An electron in an island with two mirror planes and 9 facets

In nm, the crystal is cut out by z ≥ 0, x ≤ 3, y ≤ 4 and x + y + z ≤ 6, with their images under sign changes of x and y. Bound the lowest eigenvalue λ of the continuum −∇² with hard walls, and the confinement energy 38.1λ/m meV for an effective mass of m = 0.04 electron masses.

Bounds are rounded outwards (lower ones down, upper ones up). Gaps, percentages and energies in meV come from the printed bounds.

facet | copies | corners | area | distance from (0, 0, 2) | copies×area/distance
z = 0 | 1 | (−3, −3, 0), (−2, −4, 0), (2, −4, 0), (3, −3, 0), (3, 3, 0), (2, 4, 0), (−2, 4, 0), (−3, 3, 0) | 46 | 2 | 23
x = 3 | 2 | (3, −3, 0), (3, 3, 0), (3, 0, 3) | 9 | 3 | 6
y = 4 | 2 | (−2, 4, 0), (0, 4, 2), (2, 4, 0) | 4 | 4 | 2
x + y + z = 6 | 4 | (3, 3, 0), (2, 4, 0), (0, 4, 2), (0, 0, 6), (3, 0, 3) | 23√3/2 | 4√3/3 | 69/2

The volume is 92/3 + 18 + 32/3 + 184/3 = 362/3, and a ball of that volume has a lower level (Faber–Krahn), so λ ≥ 1.050. A trial state that is constant on scaled copies of the surface gives λ ≤ π²Σ(area/distance)/(3×volume) ≈ π²×65.500/(3×120.67), at most 1.786.

The section at height z has the area S = 46 − 4z − 2z² for 0 ≤ z ≤ 2, 54 − 12z for 2 ≤ z ≤ 3 and 72 − 24z + 2z² for 3 ≤ z ≤ 6. By Faber–Krahn in the plane it costs at least V = (2.4048255…)²π/S, so the lowest level of −f″ + Vf is a lower bound. With each slab's least V, integrate −f″ + Vf = 1.13f downwards from f(6) = 0:

down to z | largest S | V ≥ | −f′/f
5.6 | 0.3200 | 56.7 | 7.49
5.2 | 1.280 | 14.1 | 3.75
4.8 | 2.880 | 6.30 | 2.46
4.4 | 5.120 | 3.54 | 1.77
4 | 8.000 | 2.27 | 1.32
3.6 | 11.52 | 1.57 | 0.984
3.2 | 15.68 | 1.15 | 0.712
2.8 | 20.40 | 0.890 | 0.477
2.4 | 25.20 | 0.720 | 0.259
2 | 30.00 | 0.605 | 0.039
1.6 | 34.48 | 0.526 | −0.208
1.2 | 38.32 | 0.474 | −0.525
0.8 | 41.52 | 0.437 | −1.04
0.4 | 44.08 | 0.412 | −2.36
0 | 46.00 | 0.394 | −149

With no node, λ ≥ 1.13. Among states even under x → −x and y → −y, Liu's Crouzeix–Raviart bound (9966 faces) puts the first two levels above 1.22 and 2.38. Given the second, Lehmann–Goerisch turns each Ritz upper bound into a lower one, here with polynomials on 47 tetrahedra:

degree | functions | lower | upper | gap/upper | time
2 | 66 | 1.287 | 1.384 | 7.0% | 10 ms
3 | 218 | 1.3379 | 1.3400 | 0.16% | 30 ms
4 | 512 | 1.33900 | 1.33922 | 0.016% | 50 ms
6 | 1714 | 1.339121 | 1.339137 | 0.0012% | 0.3 s

With 1.339121 ≤ λ ≤ 1.339137, the energy is 1275.51 to 1275.53 meV, of which Faber–Krahn proves 78% and the slices 84%. The lowest level that is odd under x → −x lies in [2.4771, 2.4794], by the same method, so it is 1083.9 to 1086.2 meV higher. The lowest level that is odd under y → −y lies in [2.3249, 2.3262], by the same method, so it is 938.9 to 940.2 meV higher.